Bounds on ⟨1/r₂⟩ and ⟨p₁·p₂⟩ in the lowest D state of charges −1, −1, +5 with masses 3, 1, ∞

Particles 1, 2 and 3 have charges −1, −1, +5 and masses 3, 1, ∞, and move in continuous space. With ħ = 1,
H = p₁²/6 + p₂²/2 − 5/r₁ − 5/r₂ + 1/r₁₂,
where r₁ and r₂ are measured from particle 3.
The D sector has L = 2 and even parity. Enclose ⟨1/r₂⟩ and ⟨p₁·p₂⟩ in the lowest D state of the exact problem.

Bounds and intervals are rounded outwards (lower ends down, upper ends up), but coefficients to the nearest. The percentage comes from the printed bounds.

Let E(h) be the sector's lowest level for H + hO. The exact state of H is a trial function for it, so E(h) ≤ E(0) + h⟨O⟩, and for h > 0
(E(h) − E(0))/h ≤ ⟨O⟩ ≤ (E(0) − E(−h))/h.
Both sides need lower bounds on E(±h), but only an upper bound on E(0), which Rayleigh–Ritz gives. The lower bounds are Temple's E ≥ ⟨H⟩ − σ²/(ρ − ⟨H⟩), with σ² the variance of Lehmann's optimal function. The number ρ bounds the second level of H ± hO from below. It comes from a comparison atom with a fixed centre, by Bazley's projection, which replaces 1/r₁₂ by the inverse of the matrix of r₁₂ on a few hydrogenic states. If each energy is enclosed to within δ, then for small h the interval's width is about |E″|h + 2δ/h, and the two errors balance at h = √(2δ/|E″|). There is no bound where no trial function gets below ρ at one of ±h.

O = 1/r₂ in the D state. The functions are
ψ = [w₂²P(Ω) + w₁w₂P(Ω − 2) + w₁²P(Ω − 4)] exp(−15r₁ − 1.7r₂) + [w₂²P(Ω − 1) + w₁w₂P(Ω − 2)] exp(−12r₁ − 12r₂),
where wⱼ = xⱼ + iyⱼ, and each P(n) is any polynomial of degree n in r₁, r₂, r₁₂ (absent for n < 0).
h | ⟨O⟩ at Ω = 2 (16 terms, 0.2 s) | ⟨O⟩ at Ω = 4 (76 terms, 3 s) | ⟨O⟩ at Ω = 5 (135 terms, 10 s)
0.1 | [0.430, 0.458] | [0.438, 0.451] | [0.438, 0.451]
0.03 | [0.415, 0.473] | [0.4421, 0.4469] | [0.4426, 0.4463]
0.01 | [0.36, 0.53] | [0.4418, 0.4472] | [0.4435, 0.4454]
0.003 | [0.18, 0.71] | [0.437, 0.452] | [0.4431, 0.4459]
0.001 | [−0.4, 1.3] | [0.423, 0.466] | [0.4409, 0.4481]
0.0003 | [−2.2, 3.1] | [0.37, 0.52] | [0.432, 0.457]
At h = −0.01, H + hO = (1/6)p₁² + 0.5p₂² − 5/r₁ − 5.01/r₂ + 1/r₁₂. Without the repulsion its second level is 1s4d at −38.2844, and projecting on 9 states gives −38.0106, which rounds down to ρ = −38.011. The last column's entry at h = 0.01 comes from E(−0.01) ≥ −38.3933603, E(0) ≤ −38.3889065 and E(0.01) ≥ −38.3844710, and the others likewise from bounds that aren't shown. The Ritz functions themselves give ⟨O⟩ = 0.4458, 0.4445 and 0.4445, uncertified. Second differences of Ritz values give |E″| ≈ 0.11, so the balance predicts h ≈ 0.020 at Ω = 4 (δ = 2.1e-5) and h ≈ 0.0080 at Ω = 5 (δ = 3.5e-6), and is quoted only where it fits the table.

O = p₁·p₂ in the D state.
h | ⟨O⟩ at Ω = 2 (16 terms, 0.3 s) | ⟨O⟩ at Ω = 4 (76 terms, 3 s) | ⟨O⟩ at Ω = 5 (135 terms, 10 s)
0.03 | no bound | no bound | no bound
0.009 | no bound | no bound | no bound
0.003 | [−0.3, 5.0] | [−0.016, 0.082] | [−0.010, 0.019]
0.0009 | [−0.9, 1.5] | [−0.026, 0.035] | [−0.007, 0.008]
0.0003 | [−2.6, 3.2] | [−0.08, 0.08] | [−0.013, 0.014]
0.00009 | [−9, 10] | [−0.24, 0.24] | [−0.040, 0.040]
At h = −0.0009, |p₁·p₂| ≤ (p₁² + p₂²)/2 gives H + hO ≥ 0.16622p₁² + 0.49955p₂² − 5/r₁ − 5/r₂ + 1/r₁₂ (coefficients rounded). Without the repulsion its second level is 1s4d at −38.383, and projecting on 9 states gives −38.110, so ρ = −38.11. The last column's entry at h = 0.0009 comes from E(−0.0009) ≥ −38.3889131, E(0) ≤ −38.3889065 and E(0.0009) ≥ −38.3889127, and the others likewise from bounds that aren't shown. The Ritz functions themselves give ⟨O⟩ = −0.0009, −0.0004 and −0.0004, uncertified. Second differences of Ritz values give |E″| ≈ 5.3, so the balance predicts h ≈ 0.0011 at Ω = 5 (δ = 3.5e-6), and is quoted only where it fits the table.

What follows, from the best two ends in each table.
0.4435 ≤ ⟨1/r₂⟩ ≤ 0.4454, a width of 0.43% of its midpoint. By Jensen's inequality ⟨r₂⟩ ≥ 2.24.
−0.007 ≤ ⟨p₁·p₂⟩ ≤ 0.008. Its sign isn't decided.